Anticommuting sets for a compass model on an infinite ladder with crossed diagonals

Each site has a spin ½ with Pauli matrices X, Y, Z, and a string is a product of these. H is the sum of h over all shifts of the site numbers by multiples of 2. Enclose the ground-state energy per cell, e₀, for
  (a) h = 3Z₁Z₂ + 3Y₁Y₃ + 2X₁X₄ + 2X₂X₃ + 3Y₂Y₄
  (b) h = 4Z₁Z₂ + 2X₁X₃ + Y₁Y₄ + Z₂Z₃ + 2X₂X₄
  (c) h = −Y₁Y₂ − X₁X₃ − Z₁Z₄ − 2X₂X₃ − X₂X₄

Bounds are rounded outwards (lower ones down, upper ones up). Percentages come from the rounded numbers as printed.

(a) Giving each term its own lowest eigenvalue, e₀ ≥ −13. After averaging the state over shifts, a string and its shifts have the same mean. These terms anticommute:
  Z₁Z₂ with Y₁Y₃, X₁X₄, X₂X₃, Y₂Y₄
  Y₁Y₃ with X₁X₄, X₂X₃, Z₃Z₄, X₃X₆
  X₁X₄ with Y₂Y₄, Z₃Z₄, Y₄Y₆
  X₂X₃ with Y₂Y₄, Z₃Z₄, Y₃Y₅
  Y₂Y₄ with Z₃Z₄, X₄X₅
A sum Σ aP of mutually anticommuting strings squares to Σ a², so it is at least −√(Σ a²). Splitting the terms into such groups,
  3Z₁Z₂ + 2X₂X₃ + 3Y₁Y₃ ≥ −√(9 + 4 + 9) = −√22
  2X₁X₄ + 3Y₂Y₄ ≥ −√(4 + 9) = −√13
and e₀ ≥ −√13 − √22 ≥ −8.2960.

Putting a = ⟨P⟩ gives Σ⟨P⟩² ≤ 1 on any such set. These inequalities can be added with weights, even where the sets overlap. The weighted sets
  1 × {Z₁Z₂, Y₁Y₃, X₂X₃}
  1 × {Z₁Z₂, X₁X₄, Y₂Y₄}
add up to 2⟨Z₁Z₂⟩² + ⟨Y₁Y₃⟩² + ⟨X₁X₄⟩² + ⟨X₂X₃⟩² + ⟨Y₂Y₄⟩² ≤ 2. By Cauchy–Schwarz, with each squared coupling divided by its coefficient in that sum,
  ⟨h⟩² ≤ 2·(9/2 + 9 + 4 + 4 + 9) = 61,
so e₀ ≥ −√61 ≥ −7.8103.

For an upper bound, take these blocks side by side (unnormalized, with Z = 1 on ↑), repeated every four sites:
  −3i|↑↑⟩ − 4|↑↓⟩ + 4|↓↑⟩ − 3i|↓↓⟩ on sites 1 and 2, with ⟨X₁⟩ = ⟨X₂⟩ = 0, ⟨Y₁⟩ = 24/25, ⟨Y₂⟩ = −24/25, ⟨Z₁Z₂⟩ = −7/25
  3i|↑↑⟩ − 4|↑↓⟩ + 4|↓↑⟩ + 3i|↓↓⟩ on sites 3 and 4, with ⟨X₃⟩ = ⟨X₄⟩ = 0, ⟨Y₃⟩ = −24/25, ⟨Y₄⟩ = 24/25, ⟨Z₃Z₄⟩ = −7/25
A term's mean is the product of its parts' means in the blocks. The terms of h and of its shift by 2 give e₀ ≤ [3·(−7/25) + 3·(24/25)·(−24/25) + 3·(−24/25)·(24/25) + 3·(−7/25) + 3·(−24/25)·(24/25) + 3·(24/25)·(−24/25)]/2 = −6.3696.

Hence −7.8103 ≤ e₀ ≤ −6.3696, a gap of 23% of the trial energy's depth below the spectrum's mean (at 0). A ring of 12 sites gives −6.755 (uncertified).

(b) Term by term, e₀ ≥ −10. These terms anticommute:
  Z₁Z₂ with X₁X₃, Y₁Y₄, X₂X₄
  X₁X₃ with Y₁Y₄, Z₂Z₃, Z₃Z₄, Y₃Y₆
  Y₁Y₄ with X₂X₄, Z₃Z₄, Z₄Z₅, X₄X₆
  Z₂Z₃ with X₂X₄, X₃X₅, Y₃Y₆
  X₂X₄ with Z₃Z₄, Z₄Z₅
Grouping the terms,
  4Z₁Z₂ + 2X₁X₃ + Y₁Y₄ ≥ −√(16 + 4 + 1) = −√21
  Z₂Z₃ + 2X₂X₄ ≥ −√(1 + 4) = −√5
and e₀ ≥ −√5 − √21 ≥ −6.8187.

The weighted sets
  5 × {Z₁Z₂, X₁X₃, Y₁Y₄}
  3 × {Z₁Z₂, Y₁Y₄, X₂X₄}
  2 × {Y₁Y₄, X₂X₄, Z₄Z₅}
add up to 8⟨Z₁Z₂⟩² + 5⟨X₁X₃⟩² + 10⟨Y₁Y₄⟩² + 2⟨Z₂Z₃⟩² + 5⟨X₂X₄⟩² ≤ 10. By Cauchy–Schwarz,
  ⟨h⟩² ≤ 10·(16/8 + 4/5 + 1/10 + 1/2 + 4/5) = 42,
so e₀ ≥ −√42 ≥ −6.4808.

For an upper bound, start from the uniform mixture with Z₁Z₂ = Z₂Z₃ = Z₃Z₄ = Z₄Z₅ = −1, repeated every four sites. With c = cos θ and s = sin θ, U = exp(iθG/2) has U†PU = cP + i·sPG if P anticommutes with G. Apply U, with all its repeats, in turn for
  G = X₃Z₄Y₅, c₁ = 40/41, s₁ = −9/41
  G = X₁Y₃Z₄, c₂ = 40/41, s₂ = −9/41
  G = X₄Y₆Z₇, c₃ = 40/41, s₃ = −9/41
Only products of the fixed strings have nonzero means in the starting state, so ⟨Z₁Z₂⟩ = ⟨Z₂Z₃⟩ = ⟨Z₃Z₄⟩ = ⟨Z₄Z₅⟩ = −c₁c₂c₃ = −64000/68921, ⟨X₁X₃⟩ = c₁s₂c₃ = −14400/68921, ⟨Y₁Y₄⟩ = ⟨X₂X₄⟩ = ⟨Y₃Y₆⟩ = 0, ⟨X₃X₅⟩ = s₁c₂c₃ = −14400/68921, ⟨X₄X₆⟩ = c₁c₂s₃ = −14400/68921. The terms of h and of its shift by 2 give e₀ ≤ [4·(−64000/68921) + 2·(−14400/68921) − 64000/68921 + 4·(−64000/68921) + 2·(−14400/68921) − 64000/68921 + 2·(−14400/68921)]/2 ≤ −5.2698.

Hence −6.4808 ≤ e₀ ≤ −5.2698, a gap of 23% of the trial energy's depth below the spectrum's mean (at 0). A ring of 12 sites gives −5.556.

(c) Term by term, e₀ ≥ −6. These terms anticommute:
  Y₁Y₂ with X₁X₃, Z₁Z₄, X₂X₃, X₂X₄
  X₁X₃ with Z₁Z₄, Y₃Y₄, Z₃Z₆
  Z₁Z₄ with X₂X₄, Y₃Y₄, X₄X₅, X₄X₆
  X₂X₃ with Y₃Y₄, Z₃Z₆
  X₂X₄ with Y₃Y₄
Grouping the terms,
  −Z₁Z₄ − Y₃Y₄ − 2X₄X₅ ≥ −√(1 + 1 + 4) = −√6
  −X₁X₃ − X₂X₄ ≥ −2 (term by term)
and e₀ ≥ −2 − √6 ≥ −4.4495.

The weighted sets
  1 × {Y₁Y₂, X₁X₃, Z₁Z₄}
  1 × {Y₁Y₂, Z₁Z₄, X₂X₄}
  2 × {Z₁Z₄, Y₃Y₄, X₄X₅}
add up to 4⟨Y₁Y₂⟩² + ⟨X₁X₃⟩² + 4⟨Z₁Z₄⟩² + 2⟨X₂X₃⟩² + ⟨X₂X₄⟩² ≤ 4. By Cauchy–Schwarz,
  ⟨h⟩² ≤ 4·(1/4 + 1 + 1/4 + 4/2 + 1) = 18,
so e₀ ≥ −3√2 ≥ −4.2427.

For an upper bound, take the uniform mixture with X₂X₃ = X₂X₄ = 1, repeated every two sites. Only products of the fixed strings have nonzero means, so ⟨Y₁Y₂⟩ = ⟨Z₁Z₄⟩ = 0, ⟨X₁X₃⟩ = 1. This gives ⟨h⟩ = −1 − 2 − 1 = −4.

Hence −4.2427 ≤ e₀ ≤ −4, a gap of 6.1% of the trial energy's depth below the spectrum's mean (at 0). A ring of 12 sites gives −4.125.